Moment hierarchy for a compass–Γ-type model on the dice lattice, K = (−1, −1), Γ = 1

Spins 1/2 with Pauli matrices σ = (X, Y, Z) sit on the infinite dice lattice (the dual of the tiling 3.6.3.6). Its 2D cell has three sites (A, B1, B2), and B1(0,1) is B1 shifted by (0,1) cells. Each cell's six bonds form two symmetry classes:
class 1, K₁ = −1: x-bonds A–B1, A–B1(0,1); z-bonds A–B2, A–B2(0,−1) (making one-dimensional strands)
class 2, K₂ = −1: y-bonds A–B1(1,0), A–B2(−1,0) (making three-site paths)
H = Σ K σᵞᵢσᵞⱼ + Γ Σ (σᵅᵢσᵝⱼ + σᵝᵢσᵅⱼ) counts each bond once, with Γ = 1. Here γ is the bond's own axis, and α and β are the other two. Bound the ground-state energy per site, e.

Bounds and proved ranges are rounded outwards (lower ends down, upper ends up). Gaps and percentages come from the printed numbers.

Let k₁, k₂ be the means of ⟨σᵞσᵞ⟩ over each class and g₁, g₂ those of ⟨σᵅσᵝ + σᵝσᵅ⟩ over each class. Then e = −(4/3)k₁ − (2/3)k₂ + (4/3)g₁ + (2/3)g₂. A symmetry that permutes the bonds' axes permutes X, Y and Z with them, by a rotation that includes time reversal if the permutation is odd. One bond is diagonal in Bell states, with levels 1, 1, −3, 1. Term by term, e ≥ −2 × 3 = −6.0000.

Any state bounds e from above. These repeat a unit along the given cell vectors, perhaps with commuting or disjoint gates on top, so that interval arithmetic can evaluate them on the infinite lattice.
optimized unit | repeated by | e ≤
three unentangled spins | (1,0) (0,1) | −1.7638
three spins with 6 commuting gates exp(−iθSᶻSᶻ), one a bond, in local axes | (1,0) (0,1) | −2.1583
one 15-site cluster | (2,−1) (1,−3) | −2.1619
one 15-site cluster joined by three 4-site and one 3-site gate | (2,−3) (1,1) | −2.2643

The matrix ⟨P†Q⟩ over any list of operators is positive semidefinite in every state. A ground state averaged over symmetries keeps its energy, so entries can be equated under translations and 4 point operations, and many vanish or coincide by spin symmetries and time reversal. Optimizing over the remaining entries, or moments, is a semidefinite program, whose dual certificate is verified in interval arithmetic. Lists are centred on A and B1, with 1 included, and reach is the sum of an operator's sites' distances from the centre, in bonds. For example, with A, B1, B2, B1(1,0) as sites 0 to 3, the matrix's real part includes
P \ Q | X₀ | X₁ | Y₂ | iZ₀Y₃ | iZ₀Z₁
X₀ | 1 | k₁ | ⟨X₀Y₂⟩ | k₂ | ⟨Y₀Z₁⟩
X₁ | k₁ | 1 | ⟨X₁Y₂⟩ | 0 | ⟨X₀Y₂⟩
Y₂ | ⟨X₀Y₂⟩ | ⟨X₁Y₂⟩ | 1 | 0 | 0
iZ₀Y₃ | k₂ | 0 | 0 | 1 | ⟨Z₁Y₃⟩
iZ₀Z₁ | ⟨Y₀Z₁⟩ | ⟨X₀Y₂⟩ | 0 | ⟨Z₁Y₃⟩ | 1

rung | operators added (how many at each centre) | moments | e ≥ | relative gap to −2.2643 | uncertified k₁, k₂, g₁, g₂ | seconds
1 | X, Y, Z to reach 1 (21+12); H's own bond strings to reach 1 (18+9) | 24 | −2.7259 | 20% | 0.54, 0.34, −0.89, −0.90 | <0.1
2 | X, Y, Z to reach 2 (39+48) | 71 | −2.7259 | 20% | 0.54, 0.34, −0.89, −0.90 | <0.1
3 | other Pauli strings on bonds to reach 1 (36+18) | 71 | −2.5823 | 14% | 0.53, 0.28, −0.84, −0.85 | <0.1
4 | products of spins two steps apart to reach 2 (189+135) | 856 | −2.4558 | 8.5% | 0.53, 0.20, −0.76, −0.89 | 0.7
5 | three-spin products to reach 2 (405+81) | 856 | −2.4216 | 6.9% | 0.54, 0.16, −0.78, −0.82 | 0.7
6 | X, Y, Z to reach 3 (93+75); H's own bond strings to reach 5 (126+117); other Pauli strings on bonds to reach 3 (108+108); three-spin products to reach 3 (729+486) | 6510 | −2.3846 | 5.3% | 0.54, 0.16, −0.76, −0.81 | 76
Three-spin products live on connected triples.

Starting from rung 5's −2.4216, each group of operators is either dropped or extended by one shell, and the extensions' gains were used to choose rung 6:
operators | e ≥ if dropped | next reach (how many) | moments | e ≥ if extended
X, Y, Z | −2.4216 | 3 (93+75) | 2650 | −2.4137
H's own bond strings | −2.4216 | 3 (54+54) | 1831 | −2.4200
other Pauli strings on bonds | −2.4216 | 3 (108+108) | 2125 | −2.4102
products of spins two steps apart | −2.4418 | not run | – | –
three-spin products | −2.4558 | 3 (729+486) | 2992 | −2.3907
Dropping three-spin products costs most, 0.0342 or 22% of that rung's gap. Of the extensions that were run, that of three-spin products gains most, 0.0309 or 20% of that rung's gap. Adding other Pauli strings on bonds gained 0.1436 at first, but none of that is lost by dropping them now.

Rung 6 raises the −6.0000 found by hand to −2.3846, with a separate certificate that isn't printed. So −2.3846 ≤ e ≤ −2.2643, which is 0.5005 to 0.6208 below the unentangled state's −1.7638. Diagonalizing 12 sites with periods (2,−2) (1,1) gives an uncertified −2.2938. Minimizing and maximizing a mean under rung 5 and e ≤ −2.2643 bounds it too.
symmetry-averaged mean | rung 6, uncertified | best trial state | proved range
k₁ | 0.540 | 0.543 | 0.298 to 0.649
k₂ | 0.163 | 0.149 | −0.193 to 0.600
g₁ | −0.763 | −0.716 | not run
g₂ | −0.809 | −0.730 | −1.230 to −0.093

At other values of Γ, rung 5 and a state with commuting gates, its repeating unit and angles chosen afresh for each row, give these bounds, beside the rung's uncertified means:
Γ | e ≥ | e ≤ | relative gap | k₁ | k₂ | g₁ | g₂
0.25 | −1.3337 | −1.2020 | 11% | 0.57 | 0.38 | −0.64 | −0.64
0.5 | −1.6719 | −1.5701 | 6.5% | 0.56 | 0.34 | −0.73 | −0.65
0.75 | −2.0347 | −1.8986 | 7.2% | 0.55 | 0.26 | −0.76 | −0.72
1.25 | −2.8284 | −2.5980 | 8.9% | 0.52 | 0.09 | −0.82 | −0.86
1.5 | −3.2477 | −2.9658 | 9.5% | 0.51 | 0.05 | −0.84 | −0.86
2 | −4.1050 | −3.7278 | 10% | 0.48 | 0.004 | −0.88 | −0.84